Error bounds on the dipole moment μ_y of SiH₂F

SiH₂F has the mirror plane yz, with z pointing from Si to F and the SiH₂ bisector tilted by ω from −z towards +y. It has Si–H = 1.50 Å, Si–F = 1.63 Å, ∠HSiH = 111° and ω = 57°. Ĥ is the Coulomb Hamiltonian of 9 electrons (16 more are frozen) in 8 orbitals: 2a″² 8a′² 9a′² 3a″² 10a′¹ of Hartree–Fock (ROHF) in cc-pVDZ, and the 3 virtual combinations closest to the STO-3G space. Its rounded integrals define a finite-basis problem, not the continuum one. Energies are in mEh, with totals counted from E(ROHF) = −389.538 Eh. The spin-averaged Fock levels are 2a″ −654 (89% on F), 8a′ −650 (91% on F), 9a′ −607, 3a″ −488 (64% on H), 10a′ −149 (89% on Si), 11a′ 392 (77% on Si), 12a′ 437 (58% on Si) and 4a″ 478 (63% on Si). Percentages are uncertified weights of orbitals on sets of like atoms and, below, of vectors in excitations i → a of the ROHF determinant (only the largest are listed).

ψ is the lowest of 1182 ²A′ states (in Cs), and A is the dipole moment μ_y, Σqy over all charges q, about the centre of nuclear charge (in D). Operators are projected on these states. Enclose ⟨A⟩ in ψ from the means E, a and standard deviations σ, Δ of Ĥ, A in trial states φ: configuration interaction with at most a given number of unpaired electrons, the seniority. A sharp floor under the second level may be used. Bounds are rounded outwards. Widths are taken from the printed bounds; other table entries, intermediate steps and diagnostics use unrounded values.

As an exception, ratios quoted in the text come from the printed numbers. Bounds on sin θ and the margin after ± are rounded up, and the worst-case cos θ down.

The one-electron matrix of A has the rounded eigenvalues −3.28, −3.13, −1.78, −0.05, 0.28, 0.59, 0.68, 3.69, and the frozen electrons add 2.99. Filling the unrounded ones from either end with 5 up spins and 4 down spins gives A₋ = −13.3 ≤ A ≤ A₊ = 13.5. Shell by shell, ROHF gives 2.987 (frozen electrons) + 2×0.167 (2a″) + 2×0.092 (8a′) − 2×1.259 (9a′) − 2×2.089 (3a″) + 2.973 (10a′) ≈ −0.22. The determinant's Δ² = 2×1.69² (3a″ → 4a″) + 1.66² (9a′ → 10a′) + 0.786² (10a′ → 12a′) + 2×0.480² (8a′ → 11a′) + 2×0.441² (9a′ → 12a′) + 2×0.405² (2a″ → 4a″) + … ≈ 3.23², and its σ² = 180² is 16% 9a′ 3a″ → 12a′ 4a″, 13% 3a″² → 4a″² and 12% 3a″² → 12a′². The second ²A′ level (76% 9a′ → 10a′), rounded down, is β = 329. A verified Cholesky factorization of Ĥ − β plus a rank-one term proves that only ψ lies below it (this step needs the whole matrix, and is not timed below).

Write ψ = φ cos θ + χ sin θ, with χ ⊥ φ. Any admixture of levels above β adds to the spread of φ's energy, so (Temple, Eckart) tan θ ≤ σ/(β − E), which for seniority 1 is 136.8/(329 + 11.2): at worst, sin θ = 0.374 and cos θ = 0.9274. If B ⪰ 0 has mean b in φ, Cauchy–Schwarz gives ⟨B⟩ ≥ ⟨ψ|B|φ⟩²/b ≥ (b cos θ − Δ sin θ)²/b for a positive bracket (Weinhold). Here a = −0.19 and Δ = 3.154. For B = A + 13.3 the bracket is 13.11×0.9274 − 3.154×0.374 = 10.98, so ⟨A⟩ ≥ −13.3 + 10.98²/13.11 ≈ −5. For B = 13.5 − A the bracket is 13.69×0.9274 − 3.154×0.374 = 11.52, so ⟨A⟩ ≤ 13.5 − 11.52²/13.69 ≈ 4. Without Δ, the bound a ± (A₊ − A₋) sin θ = −0.19 ± 10.1 is 2.6 times as wide.

The same steps for each trial state, with the milliseconds taken to find it, give:
φ | dimension | ms | E | σ | a | Δ | sin θ ≤ | lower | upper
ROHF | 1 | <0.1 | 0.0 | 180 | −0.22 | 3.23 | 0.481 | −5.8 | 5.5
seniority 1 | 175 | 2 | −11.2 | 137 | −0.19 | 3.15 | 0.374 | −4.1 | 3.8
seniority 3 | 675 | 48 | −16.9 | 111 | −0.17 | 3.08 | 0.306 | −3.2 | 2.9
seniority 5 | 1140 | 180 | −25.0 | 7.67 | −0.16 | 3.03 | 0.0217 | −0.30 | −0.02

Every interval contains the ROHF value, −0.219, so the direction of the correlation shift is not decided. ⟨A⟩ is negative, as seniority 5 is the first to prove. The width at seniority 5 is 5.0 times 0.0557, the distance from ROHF's −0.2185 to the uncertified true −0.1628.

Diagonalization (uncertified) gives E₀ = −25.07 and ⟨A⟩ = −0.163, and locates the slack. For some of the trial states, the table compares the bound on sin θ that an exact E₀ would allow with the true value, and then shows what the error χ is made of and how much it changes ⟨A⟩:
φ | E − E₀ | Eckart's √((E − E₀)/(β − E₀)) | true sin θ | χ | unsigned cosine of χ and (A − a)φ | linear term, sin 2θ ⟨χ, Aφ⟩ | ⟨A⟩ − a
seniority 1 | 14 | 0.20 | 0.11 | 93% doubles | 0.033 | 0.022 | 0.029
seniority 3 | 8.1 | 0.16 | 0.075 | 97% doubles | 0.0029 | 0.0013 | 0.0028
seniority 5 | 0.022 | 0.0080 | 0.0030 | 93% triples | 0.010 | −0.00019 | −0.00020

At seniority 3, the bound on sin θ is 4.1 times the truth: it allows for an error only 354 above E₀, while the root-mean-square excitation is 1480. For seniority 3, (A − a)φ is 98% singles and χ mainly doubles, and taking the two as parallel overstates the linear term 340-fold.

With seniority 5's sin θ ≤ 0.0217, other observables are bounded too:
observable | range | ROHF | a | Δ | lower | upper
occupation of 11a′, the number of electrons in that orbital | [0, 2] | 0 | 0.0071 | 0.103 | 0.0033 | 0.0126
electron repulsion, Σ1/r_ij over pairs of the 9 active electrons (in Eh) | [11.05, 17.06] | 13.961 | 13.903 | 0.863 | 13.864 | 13.942

Varying Si–F, with new orbitals, seniority 5 gives:
Si–F | β − E | σ | sin θ ≤ | range | a | Δ | lower | upper
1.40 Å | 367 | 6.80 | 0.0186 | [−14, 15.1] | −0.24 | 3.28 | −0.37 | −0.11
1.63 Å | 354 | 7.67 | 0.0217 | [−13.3, 13.5] | −0.16 | 3.03 | −0.30 | −0.02
1.90 Å | 270 | 8.81 | 0.0327 | [−12.3, 10.5] | −0.12 | 2.71 | −0.32 | 0.07
2.20 Å | 184 | 6.64 | 0.0362 | [−11.7, 9] | −0.09 | 2.63 | −0.30 | 0.12
2.60 Å | 109 | 4.64 | 0.0427 | [−11.5, 8.5] | −0.06 | 2.67 | −0.31 | 0.19